Dipole sum rules for the m = 3 state of planar hydrogen, and the bounds that they give

In atomic units and the continuum, H = −½∇² − 1/r in the plane, and ψ is its nodeless state with m = 3, of energy E = −2/49. The operator W = x + iy raises its angular momentum by 1. Let w be the weights of the normalized Wψ on the levels of H, continuum included, and ω their energies above E, in units of 2|E|. From the sums t_k = Σw/ωᵏ, bound J = Σwω/(ω² + ν²), this channel's part of the response at the imaginary frequency iν with ν = 1/3; and P = Σwω/(ω² − ν²), this channel's part of the response at the real frequency ν = 1/6. Bounds are rounded outwards. Widths are taken from the printed bounds; other table entries, intermediate steps and diagnostics use unrounded values.

With s = 2r/7, the reduced radial function of Wψ is g = s^(9/2) e⁻ˢ, with the moments ⟨s⁻²⟩ = 1/18, ⟨s⁻¹⟩ = 2/9, ⟨s⟩ = 5, ⟨s²⟩ = 55/2 and ⟨s³⟩ = 165. In its channel, K = (H − E)/(2|E|) acts as K sʲg = [(j + 1)sʲ⁻¹ − ½j(j + 8)sʲ⁻²]g. Its lowest levels are ω₁ = ½(1 − (7/9)²) = 16/81 and ω₂ = ½(1 − (7/11)²) = 36/121, and the continuum starts at ½. Since Kg = g/s, t₋₁ = 2/9 and t₋₂ = 1/18.

Inverse powers stay polynomial (Dalgarno–Lewis). Matching from the top power down gives K⁻¹g = (9/4 + s/2)g, K⁻²g = (141/16 + 47s/24 + s²/6)g and K⁻³g = (2539/64 + 2539s/288 + 127s²/144 + s³/24)g. So t₁ = 9/4 + 5/2 = 19/4, t₂ = ‖K⁻¹g‖²/‖g‖² = 81/16 + 45/4 + 55/8 = 371/16, and likewise t₃ = 22057/192, t₄ = 1322459/2304 and t₅ = 79685833/27648. All sums to t₁₈ take 36 ms in exact arithmetic. They are moments in u = 1/ω, which lies between 0 and 81/16. Gauss's rule with k free nodes matches 2k moments, and Radau's, with one more node fixed, matches 2k + 1. If a function's next derivative keeps one sign, so does the error of either.

J is the integral of v/(1 + v/9) over v = u², with weights wω whose moments are t₋₁, t₁, t₃, …; these rules are its Padé approximants. The mean is t₁/t₋₁ = 171/8, and the function is concave, so J ≤ (19/4)/(1 + 19/8) = 38/27 ≈ 1.408. The odd derivatives are positive, so a node at v = 0 gives a lower bound, with no use of the gap. The other node is t₃/t₁ = 22057/912, so J ≥ (19/4)/(1 + 22057/8208) = 38988/30265 ≈ 1.288. This holds although the power series in ν diverges beyond ω₁ = 16/81.
k | last sum used | Radau | Gauss | width/J
1 | t₃ | 1.28 | 1.41 | 9.7%
2 | t₇ | 1.3345 | 1.3409 | 0.48%
3 | t₁₁ | 1.33632 | 1.33658 | 0.019%
4 | t₁₅ | 1.3363839 | 1.3363917 | 0.00058%
The closed-form spectrum gives J = 1.33639 to six digits (uncertified).

P is the integral of v/(1 − v/36) over v = u², with weights wω whose moments are t₋₁, t₁, t₃, …; these rules are its Padé approximants. The mean is t₁/t₋₁ = 171/8, and the function is convex, so P ≥ (19/4)/(1 − 19/32) = 152/13 ≈ 11.69. The variance of v is 7689/128. All derivatives are positive, so a node at the end, 1/ω₁² = 6561/256, gives an upper bound. It takes the share 0.76850 and leaves the rest at 7.2538, so P ≤ (2/9)(0.76850×88.963 + 0.23150×9.0842) ≈ 15.67.
k | last sum used | Gauss | Radau | width/P
1 | t₃ | 11.6 | 15.7 | 26%
2 | t₇ | 15.48 | 15.60 | 0.77%
3 | t₁₁ | 15.5941 | 15.5953 | 0.0077%
4 | t₁₅ | 15.5952528 | 15.5952600 | 4.6×10⁻⁵%
The closed-form spectrum gives P = 15.5953 to six digits (uncertified).